The one-dimensional soft-Coulomb model of [He–He–H–H]²⁺

Four electrons on a continuous line repel by w(r) = 1/√(r² + 1), in atomic units. Fixed nuclei of charges 2, 2, 1 and 1 at x = −3.75, −0.75, 1.25 and 3.75 attract each with v(x) = −2/√((x + 3.75)² + 1) − 2/√((x + 0.75)² + 1) − 1/√((x − 1.25)² + 1) − 1/√((x − 3.75)² + 1). E is the lowest singlet. Nuclear repulsion is not included.

Bounds, including those on v, orbital energies and Onsager's cost, are rounded outwards (lower ones down, upper ones up). Gaps and the percentage recovered come from the printed numbers.

Cutting the line at ±11 with Neumann conditions can only lower E, and v ≥ −0.617 outside. With one, two, three or four electrons out there, their repulsion dropped and the rest bounded as below, the energy is at least −6.901 − 0.617 = −7.518, −5.170 − 2 × 0.617 = −6.404, −2.886 − 3 × 0.617 = −4.737 or −4 × 0.617 = −2.468. So a lower bound for |x| < 11 holds on the whole line, up to −7.518.

At the nuclei, v(−3.75) = −2 − 2/√10 − 1/√26 − 1/√57.25 = −2.961, v(−0.75) = −2/√10 − 2 − 1/√5 − 1/√21.25 = −3.297, v(1.25) = −2/√26 − 2/√5 − 1 − 1/√7.25 = −2.658 and v(3.75) = −2/√57.25 − 2/√21.25 − 1/√7.25 − 1 = −2.070. Inside the cuts, orbitals 1 to 6 have energies of at least −2.886, −2.523, −2.200, −1.838, −1.558, −1.243. Dropping w gives E ≥ −2 × 2.886 − 2 × 2.523 = −10.818.

Onsager: w is positive definite, so the four electrons with countercharges 1.2, 1.3, 0.8 and 0.4 at −3.75, −0.75, 1.25 and 3.75 have energy ≥ 0, self-terms included. In place of their repulsion, v becomes −0.8/√((x + 3.75)² + 1) − 0.7/√((x + 0.75)² + 1) − 0.2/√((x − 1.25)² + 1) − 0.6/√((x − 3.75)² + 1), at a cost of ½(4 + 1.2² + 1.3² + 0.8² + 0.4²)w(0) + 1.04w(2) + 0.32w(2.5) + 1.56w(3) + 0.52w(4.5) + 0.96w(5) + 0.48w(7.5) ≤ 5.407. The new levels inside the cuts give E ≥ −2 × 0.996 − 2 × 0.817 − 5.407 = −9.033, recovering 67% of w's effect (about 2.67).

A preliminary trial state gives E ≤ −8.14. Bazley's inequality w ≥ P[P(w + c)⁻¹P]⁻¹P − c holds for any projection P and shift c > 0. If P keeps the orbital products with energy under the cutoff −8.14 + 6c, all others stay at or above −8.14, and a finite matrix gives the bound. Projected singly, the pairs in the orbitals (1,1,2,2), even or odd under exchange, would trade means for harmonic means:
pair | number | ⟨w⟩ | 1/⟨1/(w + 0.1)⟩ − 0.1
(1,1) even | 1 | 0.689 | 0.609
(1,2) odd | 3 | 0.471 − 0.095 ≈ 0.376 | 0.339
(1,2) even | 1 | 0.471 + 0.095 ≈ 0.566 | 0.474
(2,2) even | 1 | 0.575 | 0.440
First order is about −10.818 + 0.689 + 3 × 0.376 + 0.566 + 0.575 ≈ −7.860. The cutoff −7.54 keeps 178 singlets and gives −8.156. The best trial state's main configurations in the first eight orbitals have these uncertified weights.
orbitals | energy | in that matrix's lowest state | in the best trial state
(1,1,2,2) | −2 × 2.886 − 2 × 2.523 = −10.818 | 0.5252 | 0.5191
(1,1,2,4) | −2 × 2.886 − 2.523 − 1.838 = −10.133 | 0.2173 | 0.2183
(1,2,2,3) | −2.886 − 2 × 2.523 − 2.200 = −10.132 | 0.1019 | 0.1022
(1,1,2,3) | −2 × 2.886 − 2.523 − 2.200 = −10.495 | 0.0727 | 0.0742
(1,1,3,3) | −2 × 2.886 − 2 × 2.200 = −10.172 | 0.0349 | 0.0350
(1,1,3,5) | −2 × 2.886 − 2.200 − 1.558 = −9.530 | 0.0079 | 0.0081
(1,1,2,6) | −2 × 2.886 − 2.523 − 1.243 = −9.538 | 0.0069 | 0.0070
all others | – | 0.0332 | 0.0361

Rayleigh–Ritz with walls at ±11 gives upper bounds, and gaps are relative to w's effect, 2.67.
c | cutoff | Neumann states | lower | upper | gap | time
0.1 | −7.54 | 178 | −8.1560 | −8.1473 | 0.33% | 0.15 s
0.3 | −6.34 | 567 | −8.1512 | −8.1485 | 0.10% | 0.37 s
0.5 | −5.14 | 1416 | −8.1499 | −8.1488 | 0.041% | 2.1 s
At the fixed cutoff −6.34, c = 0.015 gives −8.1529, c = 0.15 gives −8.1519, c = 0.3 gives −8.1512 and c = 0.33 gives only the omitted states' −6.34 − 6 × 0.33 = −8.32. Altogether −8.1499 ≤ E ≤ −8.1488.

Moving the four nuclei gives:
spacings | nuclear repulsion | that plus E
2, 1, 1.5 | 5.5669 | [−4.2857, −4.2839]
2.5, 1.5, 2 | 4.4055 | [−4.4958, −4.4925]
3, 2, 2.5 | 3.62115 | [−4.5288, −4.5276]
3.5, 2.5, 3 | 3.0653 | [−4.5071, −4.5028]
4.5, 3.5, 4 | 2.3382 | [−4.4378, −4.4316]
So along this path the total has a local minimum between (2.5, 1.5, 2) and (3.5, 2.5, 3).